A ground-state mean from energy bounds: the transverse-field Ising model on an infinite decorated chain of four sites per cell

Each site has a spin ½ with Pauli matrices X, Y, Z, and a string is a product of these. H is the sum of h over all shifts of the site numbers by multiples of 4. Its ground-state energy is e₀ for each copy of h. Enclose ⟨O⟩ in any ground state that those shifts leave unchanged, for
  (a) h = −2Z₁Z₄ − 4Z₂Z₃ − 2Z₂Z₄ − 4Z₂Z₅ − 4Z₃Z₆ − 4Z₃Z₈ − X₁ − 4X₂ − 4X₃ − X₄
    O = Z₂Z₃
  (b) h = −4Z₁Z₄ − 2Z₂Z₃ − 4Z₂Z₄ − 2Z₂Z₅ − 2Z₃Z₆ − 2Z₃Z₈ − 2X₁ − 3X₂ − 3X₃ − X₄
    O = X₁ + X₂ + X₃ + X₄
  (c) h = Z₁Z₄ + Z₂Z₃ + Z₂Z₄ + Z₂Z₅ + Z₃Z₆ + Z₃Z₈ − 5X₁ − 5X₂ − 5X₃ − 5X₄
    O = X₁ + X₂ + X₃ + X₄

Bounds are rounded outwards (lower ones down, upper ones up). Percentages come from the rounded numbers as printed.

(a) For an upper bound, take these blocks side by side (unnormalized, with Z = 1 on ↑), repeated every four sites:
  |↑↓⟩ + |↓↑⟩ + 7|↓↓⟩ on sites 2 and 5, with ⟨X₂⟩ = ⟨X₅⟩ = 14/51, ⟨Z₂⟩ = ⟨Z₅⟩ = −49/51, ⟨Z₂Z₅⟩ = 47/51
  |↑↓⟩ + 6|↓↓⟩ on sites 3 and 8, with ⟨X₃⟩ = 12/37, ⟨Z₃⟩ = −35/37, ⟨X₈⟩ = 0, ⟨Z₈⟩ = −1, ⟨Z₃Z₈⟩ = 35/37
A term's mean is the product of its parts' means in the blocks. This gives ⟨h⟩ = −2·(−49/51)·(−1) − 4·(−49/51)·(−35/37) − 2·(−49/51)·(−1) − 4·(47/51) − 4·(−35/37)·(−49/51) − 4·(35/37) − 14/51 − 4·(14/51) − 4·(12/37) ≤ −21.2538.

From here on, consider only states that H's shifts leave unchanged, so that a string and its shifts have the same mean. If K = h + λO has ⟨K⟩ ≥ L in every such state, then in a ground state λ⟨O⟩ is at least L minus the trial energy.

For λ = 4, K = −2Z₁Z₄ − 2Z₂Z₄ − 4Z₂Z₅ − 4Z₃Z₆ − 4Z₃Z₈ − X₁ − 4X₂ − 4X₃ − X₄. On any set of mutually anticommuting strings P, Σ⟨P⟩² ≤ 1, because the operator Σ⟨P⟩P has the mean Σ⟨P⟩² and squares to that same number. These inequalities can be added with weights. The weighted sets
  1 × {Z₁Z₄, X₁}
  1 × {Z₂Z₄, X₂}
  2 × {Z₂Z₅, X₂}
  2 × {Z₃Z₆, X₃}
  1 × {Z₃Z₈, X₃}
  1 × {Z₃Z₈, X₈}
add up to ⟨Z₁Z₄⟩² + ⟨Z₂Z₄⟩² + 2⟨Z₂Z₅⟩² + 2⟨Z₃Z₆⟩² + 2⟨Z₃Z₈⟩² + ⟨X₁⟩² + 3⟨X₂⟩² + 3⟨X₃⟩² + ⟨X₄⟩² ≤ 8. By Cauchy–Schwarz, with each squared coupling divided by its coefficient in that sum,
  ⟨K⟩² ≤ 8·(4 + 4 + 16/2 + 16/2 + 16/2 + 1 + 16/3 + 16/3 + 1) = 1072/3,
so ⟨O⟩ ≥ (−√(1072/3) + 21.2538)/4 ≥ 0.587.

From above we keep the trivial ⟨O⟩ ≤ 1.

Hence 0.587 ≤ ⟨O⟩ ≤ 1.000, which is 21% of [−1, 1]. Numerically (uncertified, on a ring of 12 sites) ⟨O⟩ ≈ 0.905.

(b) For an upper bound, take these blocks side by side, repeated every four sites:
  6|↑↑↑⟩ + |↑↓↑⟩ + |↓↑↑⟩ on sites 1, 2 and 4, with ⟨X₁⟩ = ⟨X₂⟩ = 6/19, ⟨Z₁⟩ = ⟨Z₂⟩ = ⟨Z₁Z₄⟩ = ⟨Z₂Z₄⟩ = 18/19, ⟨X₄⟩ = 0, ⟨Z₄⟩ = 1
  4|↑⟩ + |↓⟩ on site 3, with ⟨X₃⟩ = 8/17, ⟨Z₃⟩ = 15/17
This gives ⟨h⟩ = −4·(18/19) − 2·(18/19)·(15/17) − 4·(18/19) − 2·(18/19)·(18/19) − 2·(15/17)·(18/19) − 2·(15/17) − 2·(6/19) − 3·(6/19) − 3·(8/17) ≤ −17.4730.

For λ = 1, K = −4Z₁Z₄ − 2Z₂Z₃ − 4Z₂Z₄ − 2Z₂Z₅ − 2Z₃Z₆ − 2Z₃Z₈ − X₁ − 2X₂ − 2X₃. The weighted sets
  1 × {Z₂Z₃, X₃}
  2 × {Z₁Z₄, X₁}
  2 × {Z₂Z₄, X₂}
  1 × {Z₂Z₅, X₂}
  1 × {Z₃Z₆, X₃}
  1 × {Z₃Z₈, X₃}
add up to 2⟨Z₁Z₄⟩² + ⟨Z₂Z₃⟩² + 2⟨Z₂Z₄⟩² + ⟨Z₂Z₅⟩² + ⟨Z₃Z₆⟩² + ⟨Z₃Z₈⟩² + 2⟨X₁⟩² + 3⟨X₂⟩² + 3⟨X₃⟩² ≤ 8. By Cauchy–Schwarz,
  ⟨K⟩² ≤ 8·(16/2 + 4 + 16/2 + 4 + 4 + 4 + 1/2 + 4/3 + 4/3) = 844/3,
so ⟨O⟩ ≥ (−√(844/3) + 17.473) ≥ 0.700.

For λ = −2, K = −4Z₁Z₄ − 2Z₂Z₃ − 4Z₂Z₄ − 2Z₂Z₅ − 2Z₃Z₆ − 2Z₃Z₈ − 4X₁ − 5X₂ − 5X₃ − 3X₄. The weighted sets
  2 × {Z₂Z₃, X₂}
  1 × {Z₂Z₃, X₃}
  6 × {Z₁Z₄, X₁}
  2 × {Z₂Z₄, X₂}
  4 × {Z₂Z₄, X₄}
  3 × {Z₂Z₅, X₂}
  3 × {Z₃Z₆, X₃}
  3 × {Z₃Z₈, X₃}
add up to 6⟨Z₁Z₄⟩² + 3⟨Z₂Z₃⟩² + 6⟨Z₂Z₄⟩² + 3⟨Z₂Z₅⟩² + 3⟨Z₃Z₆⟩² + 3⟨Z₃Z₈⟩² + 6⟨X₁⟩² + 7⟨X₂⟩² + 7⟨X₃⟩² + 4⟨X₄⟩² ≤ 24. By Cauchy–Schwarz,
  ⟨K⟩² ≤ 24·(16/6 + 4/3 + 16/6 + 4/3 + 4/3 + 4/3 + 16/6 + 25/7 + 25/7 + 9/4) = 3818/7,
so ⟨O⟩ ≤ (√(3818/7) − 17.473)/2 ≤ 2.941.

Hence 0.700 ≤ ⟨O⟩ ≤ 2.941, which is 28% of [−4, 4]. Numerically ⟨O⟩ ≈ 1.209.

(c) For an upper bound, take these blocks side by side, repeated every four sites:
  |↑⟩ + |↓⟩ on site 1, with ⟨X₁⟩ = 1, ⟨Z₁⟩ = 0
  4|↑↑↑⟩ + 5|↑↑↓⟩ + 5|↑↓↑⟩ + 5|↑↓↓⟩ + 5|↓↑↑⟩ + 5|↓↑↓⟩ + 5|↓↓↑⟩ + 4|↓↓↓⟩ on sites 3, 6 and 8, with ⟨X₃⟩ = ⟨X₆⟩ = ⟨X₈⟩ = 90/91, ⟨Z₃⟩ = ⟨Z₆⟩ = ⟨Z₈⟩ = 0, ⟨Z₃Z₆⟩ = ⟨Z₃Z₈⟩ = ⟨Z₆Z₈⟩ = −9/91
This gives ⟨h⟩ = −9/91 − 9/91 − 9/91 − 5 − 5·(90/91) − 5·(90/91) − 5·(90/91) = −1832/91 ≤ −20.1318.

For λ = 3, K = Z₁Z₄ + Z₂Z₃ + Z₂Z₄ + Z₂Z₅ + Z₃Z₆ + Z₃Z₈ − 2X₁ − 2X₂ − 2X₃ − 2X₄. The weighted sets
  2 × {Z₂Z₃, X₂}
  2 × {Z₁Z₄, X₁}
  2 × {Z₂Z₄, X₄}
  1 × {Z₂Z₅, X₂}
  1 × {Z₂Z₅, X₅}
  2 × {Z₃Z₆, X₃}
  1 × {Z₃Z₈, X₃}
  1 × {Z₃Z₈, X₈}
add up to 2⟨Z₁Z₄⟩² + 2⟨Z₂Z₃⟩² + 2⟨Z₂Z₄⟩² + 2⟨Z₂Z₅⟩² + 2⟨Z₃Z₆⟩² + 2⟨Z₃Z₈⟩² + 3⟨X₁⟩² + 3⟨X₂⟩² + 3⟨X₃⟩² + 3⟨X₄⟩² ≤ 12. By Cauchy–Schwarz,
  ⟨K⟩² ≤ 12·(1/2 + 1/2 + 1/2 + 1/2 + 1/2 + 1/2 + 4/3 + 4/3 + 4/3 + 4/3) = 100,
so ⟨O⟩ ≥ (−√100 + 20.1318)/3 ≥ 3.377.

From above we keep the trivial ⟨O⟩ ≤ 4.

Hence 3.377 ≤ ⟨O⟩ ≤ 4.000, which is 7.8% of [−4, 4]. Numerically ⟨O⟩ ≈ 3.943.